Nucleation of superconductivity in a film in a stepped magnetic field

The linearized Ginzburg–Landau operator H = −∂²/∂x² + (−i∂/∂y − A(x))² acts in the continuum strip, with ∂ψ/∂x = ½ψ at x = 0 and ∂ψ/∂x = 0 at x = 3. The field B = A′ is 0.5 for 0 < x < 1.5 and 0 for 1.5 < x < 3, and A(0) = 0. Enclose E, the bottom of the spectrum.

Bounds are rounded outwards (lower ones down, upper ones up), and the least values of G and the parabolas' minima are rounded down. Gaps come from the printed numbers.

Here A = ½x and 0.75 in turn. For ψ = e^(iky)f(x), the potential for f is (A − k)², with lowest level E(k).

From above, take f = 7 + 6x − x² on 0 < x < 3.
x | ∫f² | ∫f′² | ∫Af² | ∫A²f²
0 to 1.5 | 28653/160 | 63/2 | 103131/1280 | 781803/17920
1.5 to 3 | 55923/160 | 9/2 | 167769/640 | 503307/2560
The best k is ⟨A⟩ ≈ 0.6483, with energy 0.0681 + 0.4545 − 0.4203 + 0.0463 (the last from the boundary), so E ≤ 0.149.

At k = 0.6, for any continuous F, expanding ∫(f′ + Ff)² ≥ 0 bounds E(k) by the least of G = F′ − F² + (A − 0.6)².
x | F | G | least
0 to 0.25 | −0.5 + 0.12x | 0.23 − 0.48x + 0.2356x² | 0.124
0.25 to 0.5 | −0.52 + 0.2x | 0.2896 − 0.392x + 0.21x² | 0.146
0.5 to 0.75 | −0.54 + 0.24x | 0.3084 − 0.3408x + 0.1924x² | 0.161
0.75 to 1 | −0.54 + 0.24x | 0.3084 − 0.3408x + 0.1924x² | 0.157
1 to 1.25 | −0.5 + 0.2x | 0.31 − 0.4x + 0.21x² | 0.120
1.25 to 1.5 | −0.5 + 0.2x | 0.31 − 0.4x + 0.21x² | 0.138
1.5 to 1.75 | −0.44 + 0.16x | −0.0111 + 0.1408x − 0.0256x² | 0.142
1.75 to 2 | −0.44 + 0.16x | −0.0111 + 0.1408x − 0.0256x² | 0.156
2 to 2.25 | −0.36 + 0.12x | 0.0129 + 0.0864x − 0.0144x² | 0.128
2.25 to 2.5 | −0.36 + 0.12x | 0.0129 + 0.0864x − 0.0144x² | 0.134
2.5 to 2.75 | −0.36 + 0.12x | 0.0129 + 0.0864x − 0.0144x² | 0.138
2.75 to 3 | −0.36 + 0.12x | 0.0129 + 0.0864x − 0.0144x² | 0.141
The boundary terms have the right sign, as F(0) = −0.5 ≥ −0.5 and F(3) = 0 ≤ 0, so E(0.6) ≥ 0.120, against an uncertified estimate of 0.148.

A ranges from 0 to 0.75, and beyond those k the potential only rises. In between, E(k) − k² is a minimum of functions linear in k, so it's concave and lies above its chords. Fine step potentials bound E(k) at each node:
k | E(k) ≥ | parabola below E back to the last node (rounded) | its minimum
0 | 0.518 | – | –
0.6 | 0.148 | k² − 1.2167k + 0.5180 | 0.148 at 0.6
0.75 | 0.156 | k² − 1.2967k + 0.5660 | 0.145 at 0.65
The weakest stretch, 0.6 to 0.75, gives E ≥ 0.145.

Finite elements at k = 0.646 give E ≤ 0.146215. Adding nodes where the bound is weakest, with each E(k) bounded to five places:
nodes | weakest k | lower | gap/max abs(B) | seconds
2 | 0.62 | 0.1382 | 0.016 | 0.07
4 | 0.64 | 0.146189 | 5.2e-5 | 0.1
With 4 nodes, the parabolas stay above the unrounded upper bound outside [0.6, 0.65], so any minimizing k lies there.

At k = 0.646, ⟨x⟩ ≈ 1.81, ⟨(A − k)²⟩ ≈ 0.0354 and E″ ≈ 1.8, and the regions hold 0.3388 and 0.6612 of the state (uncertified).